Lower bounds from spin-reflection positivity for a C₁₂H₁₂ non-Kekulé diradical with one hexagon in the Pariser–Parr–Pople model

The molecule is C₁₂H₁₂, with the SMILES [CH2]C(=C)C1=CC(=C)C=C([CH2])C1=C. Its 12 carbons, numbered in that order, have one π orbital each, and the 12 bonds are 1–2–3, 4–5–6–7, 8–9–10, 11–12, 2–4, 4–11, 6–8 and 9–11. The Hamiltonian is H = −t Σ hᵢⱼ + U Σ nᵢ↑nᵢ↓ + Σ Vᵢⱼ(nᵢ − 1)(nⱼ − 1), where hᵢⱼ = Σσ (c†ᵢσ cⱼσ + h.c.) hops along a bond. Here t = 2.4 eV and U = 8 eV. The geometry is idealized as flat, with bonds of 1.4 Å, regular rings, radial bonds from the rings and 120° angles in the chains; 1–2–4–5 is trans. The last sum has each pair of atoms once. At r Å apart, Vᵢⱼ is the screened form U/(2√(1 + 0.6117r²)) rounded to 0.01 eV, which at the shortest distances gives 2.70 eV at 1.40 Å, 1.87 eV at 2.42 Å and 1.66 eV at 2.80 Å.

E(M) is the lowest energy of this finite lattice model with 12 π electrons and Sᶻ = M, that is, with total spin at least M. We certify these energies and the spin gap.

Bounds are rounded outwards (lower ones down, upper ones up), unless marked ≈. Differences and percentages come from the printed numbers, and errors marked < are rounded up.

Atoms 1, 3, 4, 6, 9 and 12 form one sublattice, against six in the other, and we start from half the difference, M = 0. Exchange particles and holes for the down spins, with a sign on one sublattice. A state becomes a 924×924 matrix W, indexed by the occupations a of six up electrons and b of six down holes. H acts as L(W) = TW + WT + D∘W, where T is the spinless hopping, ∘ multiplies entries, and D(a, b) = ½Σᵢⱼ Vᵢⱼ(aᵢ − bᵢ)(aⱼ − bⱼ) with Vᵢᵢ = 8 eV. Moving one electron from atom 1 to 2 costs D = 8 − 2.7 = 5.3 eV. The matrix V has no eigenvalue below 4.57 eV, so the cross term −a·Vb is minus a Gram matrix.

Replacing a Hermitian W by |W| can't raise that term and changes no other, so some lowest state has W₀ ⪰ 0 (Lieb). If W ≻ 0 and L(W) ⪰ eW, then E(0) tr(W₀W) = tr(W₀L(W)) ≥ e tr(W₀W). This matrix form of Barta's bound needs only 924×924 factorizations for 853,776 amplitudes. The Hückel levels are ±5.647, ±4.157, ±3.645, ±2.400, ±0.950 and 0 (twice) eV. W = 1 has L(W) = 2T, so the lowest six give e ≈ 2×(−16.799) = −33.598 eV. The best determinant found gives −19.74937 eV and a converged Lanczos vector −21.39956 eV. Errors below are measured from the latter, as shares of the correlation energy between the two, 1.65019 eV.

The matrix exp(−βT) is a projected spin-density-wave state, and multiplying its entries by exp(−gD), a Jastrow factor, keeps it positive (β and g are in 1/eV). With tr W² = 1 and δ = 10⁻⁷ added to the diagonal, the largest e and the Rayleigh quotient bracket E(0) (a dash is below −100):

β | g = 0 | g = 0.02 | g = 0.05 | g = 0.07 | g = 0.1
0.2 | [−24.1, −17.9] | [−24.5, −17.3] | [−25.2, −16.1] | [−25.8, −15.1] | [−26.5, −13.7]
0.4 | [–, −20.1] | [−59, −20.47] | [−23.0, −20.42] | [−23.0, −20.0] | [−23.8, −19.1]
0.5 | [–, −20.0] | [−88, −20.58] | [−26.5, −20.89] | [−22.6, −20.76] | [−23.2, −20.1]
1 | [–, −19.0] | [–, −19.9] | [−54, −20.83] | [−39, −21.10] | [−33, −21.01]
2 | [–, −18.3] | [–, −19.3] | [−87, −20.43] | [−71, −20.81] | [−63, −20.89]
5 | [–, −18.0] | [–, −19.1] | [–, −20.2] | [–, −20.64] | [–, −20.76]

The best lower bound here, at β = 0.5 and g = 0.07, errs by 73%, and the best upper bound, at β = 1 and g = 0.07, by 18%. The latter state's own lower bound is worse than that of W = 1. Lanczos vectors grown from W = 1 needn't be positive, so δ is tuned for their lower bounds.

steps | least eigenvalue of W | δ | E(0) ≥ | error | E(0) ≤ | error
4 | −0.02 | 0.1 | −27.19 | 351% | −17.810 | 218%
8 | −0.005 | 0.03 | −23.12 | 104% | −21.025 | 23%
12 | −0.002 | 0.03 | −25.81 | 267% | −21.323 | 4.6%
16 | −0.001 | 0.01 | −24.44 | 184% | −21.382 | 1.1%
24 | −10⁻⁴ | 0.001 | −21.91 | 31% | −21.39921 | 0.021%
32 | 10⁻⁶ | 10⁻⁴ | −21.51 | 6.7% | −21.39956 | <0.0007%

After 99 Lanczos steps, W's eigenvalues begin 0.594, 0.594, 0.186, 0.185 and 0.182. With δ = 10⁻⁹ it proves −21.39958 ≤ E(0) ≤ −21.39956 eV, in 13 s. Other sectors go the same way.

M | size of W | free electrons | E(M) ≥ | E(M) ≤ | E(M) − E(M − 1)
0 | 924 | −33.598 | −21.3996 | −21.3995 | –
1 | 792 | −33.598 | −21.3469 | −21.3468 | [0.0526, 0.0528]
2 | 495 | −31.698 | −20.3288 | −20.3287 | [1.0180, 1.0182]
3 | 220 | −26.898 | −17.3338 | −17.3337 | [2.9949, 2.9951]
4 | 66 | −19.608 | −12.4417 | −12.4416 | [4.8920, 4.8922]
5 | 12 | −11.294 | −6.9887 | −6.9886 | [5.4529, 5.4531]
6 | 1 | 0.000 | 0.0000 | 0.0000 | [6.9886, 6.9887]

So the ground state is a singlet, and the lowest state of higher spin is 0.0526 to 0.0528 eV above it, against 0.000 eV for free electrons.